Exactly solvable pieces for the spin-3/2 Heisenberg model on the bilayer anisotropic triangular lattice, J = (1/2, −1, 1/4)

Spins 3/2 sit on the infinite bilayer anisotropic triangular lattice. Its 2D cell has two sites (A1, A2), and A1(0,1) is A1 shifted by (0,1) cells. Each cell's seven bonds form three symmetry classes:
class 1, J₁ = 1/2: A1–A1(0,1), A1–A1(1,−1), A2–A2(0,1), A2–A2(1,−1) (in a layer, making separate nets)
class 2, J₂ = −1: A1–A1(1,0), A2–A2(1,0) (in a layer, making chains)
class 3, J₃ = 1/4: A1–A2 (rungs, making dimers)
H = Σ J Sᵢ·Sⱼ counts each bond once, with ħ = 1. Bound the ground-state energy per site, e.

Decimal bounds are rounded outwards (lower ones down, upper ones up). Gaps and percentages come from the printed numbers.

Let cₖ be the mean of ⟨S·S⟩ over class k. The classes have 2, 1 and 1/2 bonds per site, so e = c₁ − c₂ + (1/8)c₃. An operator inequality on a small piece, averaged over its symmetry copies, constrains c₁, c₂ and c₃ in any state. Minimizing e under such constraints gives a lower bound. A piece's sites are numbered as listed, and a sum of spins shares its letter with its quantum number.

Single bonds allow −15/4 ≤ c₁, c₂, c₃ ≤ 9/4, so e ≥ −207/32, with the optimum c = (−15/4, 9/4, −15/4).

Stars.
(a) On the four-arm star {A1, A1(0,1), A1(0,−1), A1(1,−1), A1(−1,1)}, K = S₂+S₃+S₄+S₅ and T = S₁+K give S₁·K = (1/2)T(T+1) − (1/2)K(K+1) − 15/8, with minimum −21/2 at (K, T) = (6, 9/2) (next −9 at (5, 7/2), then −15/2 at (4, 5/2)). Its four bonds of class 1 give 4c₁ ≥ −21/2, which the last optimum's −15 violates.
(b) On the five-arm star {A1, A2, A1(0,1), A1(0,−1), A1(1,−1), A1(−1,1)}, K = S₂+…+S₆ and T = S₁+K give S₁·K = (1/2)T(T+1) − (1/2)K(K+1) − 15/8, with minimum −51/4 at (K, T) = (15/2, 6) (next −45/4 at (13/2, 5), then −39/4 at (11/2, 4)). Its bonds 1–3, 1–4, 1–5, 1–6 (class 1) and 1–2 (class 3) give 4c₁ + c₃ ≥ −51/4, which the last optimum's −75/4 violates.
By c₂ ≤ 9/4, (a) and (b), e = (−c₂) + (1/8)(4c₁) + (1/8)(4c₁ + c₃) ≥ −9/4 − 21/16 − 51/32 = −165/32, now at c = (−21/8, 9/4, −9/4).

Simplices gain nothing, as c = (−21/8, 9/4, −9/4) still satisfies the one inequality kept for these pieces: 2c₁ + c₂ ≥ −21/4, from equal weights on the triangle {A1, A1(1,0), A1(0,1)}.

Complete multipartite pieces.
(c) On the square {A1, A1(1,0), A1(0,1), A1(1,−1)} (opposite corners first), K = S₁+S₂, L = S₃+S₄ and T = K+L give K·L = (1/2)T(T+1) − (1/2)L(L+1) − (1/2)K(K+1), with minimum −12 at (K, L, T) = (3, 3, 0) (next −11 at (3, 3, 1)). Its four bonds of class 1 give 4c₁ ≥ −12, which the last optimum's −21/2 satisfies.
They gain nothing, as c = (−21/8, 9/4, −9/4) still satisfies all 4 inequalities kept for these pieces. The others aren't listed here.

Pieces with weighted inner bonds gain nothing, as c = (−21/8, 9/4, −9/4) still satisfies all 166 inequalities kept for these pieces, which aren't listed here.

Trial states give upper bounds.
Put A2 down and A1 up, reversing with each step along the second axis. Then 4 of 4, 0 of 2 and 1 of 1 bonds are antiparallel, so c = (−9/4, 9/4, −9/4) and e ≤ −153/32 = −4.78125.
On each antiparallel bond of class 1, with i up and j down, now apply exp(−2iθ SˣᵢSʸⱼ), and write s = sin θ, u = cos θ. These gates commute, and a partner of spin S shortens a site's mean spin by u^(2S). Summing 2S over a site's partners gives m = 12. With g = uᵐ⁻¹, a gated bond's ⟨S·S⟩ is multiplied by gᵢgⱼ + s(gᵢ + gⱼ), and any other's by u^(2S) for each partner that its ends don't share:
  c₁ = −(9/4)u²² − (9/2)su¹¹
  c₂ = (9/4)u¹²
  c₃ = −(9/4)u²⁴
At s = 0.05, c ≈ (−2.4108, 2.2165, −2.1834) and e ≤ −4.9002.

Each row keeps the pieces above it, except in the last column. Gaps run from the exact fractions above to the −4.9002 of the gated state, relative to its magnitude.
pieces added | inequalities kept for these pieces (the strongest for each left side) | e ≥ | gap | e ≥ from these and single bonds
single bonds | 6 | −6.4688 | 32% | −6.4688
stars | 16 | −5.1563 | 5.2% | −5.1563
simplices | 1 | −5.1563 | 5.2% | −6.4688
complete multipartite pieces | 4 | −5.1563 | 5.2% | −5.6250
pieces with weighted inner bonds | 166 | −5.1563 | 5.2% | −5.1563
The last column also rests on:
  2c₁ + 2c₃ ≥ −12, from equal weights on the square {A1, A2(0,1), A2, A1(0,1)} (opposite corners first)
  8c₁ + 2c₂ ≥ −33/2, from weights 2 (1–2, 1–3, 1–4, 1–5) and 1 (2–3, 4–5) on the bow tie {A1, A1(0,1), A1(−1,1), A1(0,−1), A1(1,−1)}
  8c₁ + 2c₂ + 2c₃ ≥ −21, from weights 2 (1–2, 1–3, 1–4, 1–5, 1–6) and 1 (3–4, 5–6) on the 6-site piece {A1, A2, A1(0,1), A1(−1,1), A1(0,−1), A1(1,−1)}
  for complete multipartite pieces, e = (−c₂) + (7/32)(4c₁) + (1/16)(2c₁ + 2c₃) ≥ −9/4 − 21/8 − 3/4 = −45/8
  for pieces with weighted inner bonds, e = (5/4)(−c₂) + (1/16)(8c₁ + 2c₂) + (1/16)(8c₁ + 2c₂ + 2c₃) ≥ −45/16 − 33/32 − 21/16 = −165/32
Of the inequalities kept in all rows together, 180 aren't printed above, as no bound in the table needs them.

So −5.1563 ≤ e ≤ −4.9002. The gated state leaves slack 0.0335 in c₂ ≤ 9/4, 0.8568 in (a) and 0.9234 in (b). Multiplied by 1, 1/8 and 1/8, that is 13%, 42% and 45% of the gap of 0.2561. With e ≤ −4.9002, single bonds and the lettered inequalities force −2.625 ≤ c₁ ≤ −2.181; c₂ ≥ 1.993; c₃ ≤ −0.201.

Varying J₁ alone needs no new inequality. The bound is then a broken line:
J₁ | optimal c | e ≥
0 to 1/4 | (−9/4, 9/4, −15/4) | −87/32 − (9/2)J₁
1/4 to 2 | (−21/8, 9/4, −9/4) | −81/32 − (21/4)J₁